Quantum Max Cut on a graph with 7 vertices and 11 edges

On 7 qubits, hᵢⱼ = (1 − SWAPᵢⱼ)/2 projects on a singlet. Bound the top eigenvalue λ of Σ hᵢⱼ over the 11 edges 1–2, 1–7, 2–3, 3–4, 3–5, 3–6, 3–7, 4–5, 4–7, 5–6, 6–7.

Bounds are rounded outwards (lower ones down, upper ones up). Percentages come from the printed bounds, and the share of λ that the matching achieves is rounded down.

Any state's score bounds λ from below. A maximum cut, {1,3,4,6} | {2,5,7}, misses 3–4, 3–6, and scores 9/2 as a product state. Singlets on the matching 1–7, 3–6, 4–5 leave 1/4 on the other edges, and score 3 + 8/4 = 5.

From above, a star of d edges has Σh ≤ (d+1)/2, so the positive parts of 2⟨h⟩ − 1 form a fractional matching. Its dual, yᵢ + yⱼ ≥ 1 with y = 1/2 on every vertex, gives λ ≤ (11 + 3.5)/2 = 7.25.

Squares of Hermitian operators are nonnegative, and expand by h² = h and {hᵢⱼ, hᵢₖ} = (hᵢⱼ + hᵢₖ − hⱼₖ)/2. Images are under (4 6).
  (3 − 2(h₁₂ + h₁₇))² = 9 − 6(h₁₂ + h₁₇) − 2h₂₇, weight 54
  (3 − 2(h₁₂ + h₂₃))² = 9 − 6(h₁₂ + h₂₃) − 2h₁₃, weight 101
  (6 − 2(h₂₃ + h₃₅ + h₃₇) − 3(h₃₄ + h₃₆))² = 36 − 10(h₂₃ + h₃₅ + h₃₇) − 13.5(h₃₄ + h₃₆) − 3(h₂₄ + h₂₆ + h₄₅ + h₄₇ + h₅₆ + h₆₇) − 2(h₂₅ + h₂₇ + h₅₇) − 4.5h₄₆, weight 33
  (10 − 6(h₃₄ + h₄₅) − 5h₄₇)² = 100 − 51(h₃₄ + h₄₅) − 45h₄₇ − 18h₃₅ − 15(h₃₇ + h₅₇), weight 5, 2 images
  (5 − 2h₃₅ − 3(h₄₅ + h₅₆))² = 25 − 10h₃₅ − 13.5(h₄₅ + h₅₆) − 3(h₃₄ + h₃₆) − 4.5h₄₆, weight 43
  (9 − 4(h₁₇ + h₄₇ + h₆₇) − 3h₃₇)² = 81 − 34(h₁₇ + h₄₇ + h₆₇) − 27h₃₇ − 6(h₁₃ + h₃₄ + h₃₆) − 8(h₁₄ + h₁₆ + h₄₆), weight 18
The weighted sum is ≥ 0, with constant 54×9 + 101×9 + 33×36 + 2×5×100 + 43×25 + 18×81 = 6116. Dropping non-edges, each coefficient of −h should reach 936:
  1–2: 54×6 + 101×6 = 930, short by 6
  1–7: 54×6 + 18×34 = 936
  2–3: 101×6 + 33×10 = 936
  3–4, 3–6: 33×13.5 + 5×51 + 43×3 + 18×6 = 937.5
  3–5: 33×10 + 2×5×18 + 43×10 = 940
  3–7: 33×10 + 2×5×15 + 18×27 = 966
  4–5, 5–6: 33×3 + 5×51 + 43×13.5 = 934.5, short by 1.5 each
  4–7, 6–7: 33×3 + 5×45 + 18×34 = 936
Since h ≤ 1, λ ≤ (6116 + 9)/936 < 6.5439.

Diagonalization certifies 6.00460 ≤ λ ≤ 6.00461. Measured from the lower end, the stars are 21% off and these squares 9.0%. At level k of a hierarchy, a semidefinite program finds the best sum of squares of degree-k polynomials in Paulis or swaps:
  Pauli level 1 (16 moments): λ ≤ 8.2223, 37% off
  swap level 1 (81 moments): λ ≤ 6.1341, 2.2% off
  Pauli level 2 (81 moments): λ ≤ 6.0817, 1.3% off
  swap level 2 (141 moments, 1 s): λ ≤ 6.00461, <0.001% off

Uncertified ⟨h⟩ at swap level 1 (in brackets, the top eigenstate), for one edge of each symmetry class: 0.73 (0.66) on 1–2, 0.67 (0.70) on 1–7, 0.73 (0.80) on 2–3, 0.36 (0.19) on 3–4, 0.31 (0.45) on 3–5, 0.48 (0.58) on 3–7, 0.71 (0.69) on 4–5, 0.54 (0.53) on 4–7. The relaxation puts 7.715 on the 21 pairs within {1…7}, where a total spin ≥ 1/2 allows (7 − 1)(7 + 3)/8 = 7.5. That constraint alone gives 6.0662, closing 52% of the gap. Summed before rounding, the relaxation puts 4.006 on 3–4, 3–5, 3–6, 3–7, 4–5, 4–7, 5–6, 6–7, whose top eigenvalue is ≈ 4.000. That constraint alone gains almost nothing.

Total spin 7/2 scores 0. For each lower total spin S, the top eigenvalue, and its bound from swap level 1 with ⟨hS²⟩ = S(S+1)⟨h⟩ imposed:
  S = 5/2, irrep [6,1], dimension 7 − 1 = 6: x/2 ≈ 3.089, where x³ − 11x² + 34x − 26 = 0; bound 3.089
  S = 3/2, irrep [5,2], dimension 21 − 7 = 14: 4.947; bound 4.997
  S = 1/2, irrep [4,3], dimension 35 − 21 = 14: 6.005; bound 6.052
Only S = 1/2 has a bound reaching λ.

By the printed squares alone, the matching achieves 5/6.5439 ≥ 76.4% of λ.